A quantum dot of eleven unit cubes in two layers

Layer 1:
A B C ·
D E F G
H I · ·

Layer 2:
· · · ·
· · · J
· K · ·

Layers are stacked along z, with x to the right and y up the page. Bound the lowest eigenvalue λ of the continuum −∇² in the union of A to K, with ψ = 0 on its surface. How is the kinetic energy shared between the directions?

Bounds, including the ranges in percent, are rounded outwards (lower ones down, upper ones up). Gaps and those ranges come from the printed bounds.

Enlarging the dot lowers λ, so the enclosing 4×3×2 box gives λ ≥ π²(1/16 + 1/9 + 1/4) ≥ 4.180. The ball of the same volume 11, with a radius just under 1.3797, lies lower too (Faber–Krahn), so λ ≥ π²/1.3797² ≥ 5.184. Along a wall-to-wall chord of length ℓ, the kinetic energy is at least π²/ℓ² per unit probability. Summed over the axis-parallel chords through a point, 1/ℓ² is 1/9 + 1/4 + 1/4 = 11/18 in I; 1/16 + 1/9 + 1 = 169/144 in D and E; 1/9 + 1/9 + 1 = 11/9 in A and B; 1/16 + 1/4 + 1 = 21/16 in F and G; 1/9 + 1/4 + 1 = 49/36 in C and H; 1/4 + 1 + 1 = 9/4 in J and K. So λ ≥ 11π²/18 ≥ 6.031.

A plane section, which costs at least its own lowest level (certified separately), can replace two of the chords. Each cube then pays for its section and for the chord normal to it.

normal | sections and their lower bounds | a cheapest cube | λ ≥
x | BEIK 9.35; ADH 10.96; CF, GJ 12.33 | E: 9.35 + π²/16 | 9.96
y | DEFGJ 9.31; HIK 9.58; ABC 10.96 | D: 9.31 + π²/9 | 10.40
z | ABCDEFGHI 2.69; J, K 19.73 | G: 2.69 + π²/4 | 5.15

The inscribed 3×2×1 box ABCDEF gives λ ≤ 49π²/36 ≤ 13.44. A better trial state mixes the normalized ground states of four boxes, each extended by zero: u₁ on ABCDEF (3×2×1, level 13.44), u₂ on ABDEHI (2×3×1, level 13.44), u₃ on DEFG (4×1×1, level 20.36) and u₄ on IK (1×1×2, level 22.21). Where they overlap, (∫uᵢuⱼ, ∫∇uᵢ·∇uⱼ) is (0.656, 7.92) for u₁u₂; (0.534, 6.93) for u₁u₃; (0.429, 4.98) for u₂u₃; (0.129, 0.779) for u₂u₄. These are rounded to the safe side, and ψ = 9u₁ + 10u₂ + u₃ + u₄ has ∫ψ² ≥ 321.852 and ∫|∇ψ|² ≤ 4140.73, so λ ≤ 12.87.

Hersch's method gives each shared face its own number p, and adds p∫ψ² over that face to the energy on one side and −p∫ψ² on the other, which changes nothing in total. Each cube then separates into intervals with these Robin coefficients at their ends (∞ at walls), and λ is at least the lowest cube's level. The table gives each interval's two coefficients and its ground state, with rounded constants and coordinates measured within the cube, and adds up the exact levels, each rounded down.

cube | x ends: ground state | y | z | level ≥
A | (∞, −0.5): sin(1.17x) | (−0.7, ∞): sin(0.921(1−y)) | (∞, ∞): sin(πz) | 1.35 + 0.84 + 9.86 = 12.05
B | (0.5, 0.5): cos(0.960x − 0.48) | (−0.5, ∞): sin(1.17(1−y)) | (∞, ∞): sin(πz) | 0.92 + 1.35 + 9.86 = 12.13
C | (−0.5, ∞): sin(1.17(1−x)) | (−0.7, ∞): sin(0.921(1−y)) | (∞, ∞): sin(πz) | 1.35 + 0.84 + 9.86 = 12.05
D | (∞, −0.5): sin(1.17x) | (0.2, 0.7): cos(0.889y − 0.22) | (∞, ∞): sin(πz) | 1.35 + 0.78 + 9.86 = 11.99
E | (0.5, 1.3): cos(1.21x − 0.39) | (0.2, 0.5): cos(0.802y − 0.24) | (∞, ∞): sin(πz) | 1.46 + 0.64 + 9.86 = 11.96
F | (−1.3, 2): sinh(1.25(1−x) + 0.73) | (∞, 0.7): sin(1.92y) | (∞, ∞): sin(πz) | −1.57 + 3.68 + 9.86 = 11.97
G | (−2, ∞): sinh(1.92(1−x)) | (∞, ∞): sin(πy) | (∞, 2.8): sin(2.43z) | −3.67 + 9.86 + 5.89 = 12.08
H | (∞, −0.9): sin(0.542x) | (∞, −0.2): sin(1.43y) | (∞, ∞): sin(πz) | 0.29 + 2.05 + 9.86 = 12.20
I | (0.9, ∞): sin(1.99(1−x)) | (∞, −0.2): sin(1.43y) | (∞, 2.8): sin(2.43z) | 3.97 + 2.05 + 5.89 = 11.91
J | (∞, ∞): sin(πx) | (∞, ∞): sin(πy) | (−2.8, ∞): sinh(2.78(1−z)) | 9.86 + 9.86 − 7.72 = 12.00
K | (∞, ∞): sin(πx) | (∞, ∞): sin(πy) | (−2.8, ∞): sinh(2.78(1−z)) | 9.86 + 9.86 − 7.72 = 12.00

Hence λ ≥ 11.91, set by I, which beats the planes' 10.40. Subdividing tightens this. Each row below uses the optimal p on its grid for the lower bound, and Rayleigh–Ritz with piecewise triquadratic functions for the upper one. Graded parts grow as 1:3:5 from both ends.

parts per side | numbers p | functions | lower | upper | gap/upper | time
1 | 13 | 27 | 12.02 | 12.61 | 4.7% | 10 ms
2 equal | 184 | 423 | 12.16 | 12.50 | 2.7% | 50 ms
4 equal | 1792 | 4431 | 12.29 | 12.42 | 1.0% | 0.5 s
4 graded | 1792 | 4431 | 12.324 | 12.414 | 0.72% | 0.5 s
6 graded | 6408 | 16247 | 12.359 | 12.401 | 0.34% | 3.0 s

Let T be the ground state's kinetic energy along one axis. Multiplying that term by t is the same as dividing lengths along the axis by √t, and the new level is at most 12.401 + (t − 1)T.

axis | t | lower | upper | hence
x | 0.64 | 11.69 | 11.81 | T ≤ 1.98
x | 1.44 | 12.941 | 13.022 | T ≥ 1.22
y | 0.64 | 11.779 | 11.876 | T ≤ 1.73
y | 1.44 | 12.926 | 13.014 | T ≥ 1.19
z | 0.64 | 8.902 | 8.958 | T ≤ 9.72
z | 1.44 | 16.26 | 16.45 | T ≥ 8.77

With 12.359 ≤ λ ≤ 12.401, T is 9% to 17% of λ along x (the best trial state has 12.2%), 9% to 14% of λ along y (the best trial state has 11.4%) and 70% to 79% of λ along z (the best trial state has 76.4%).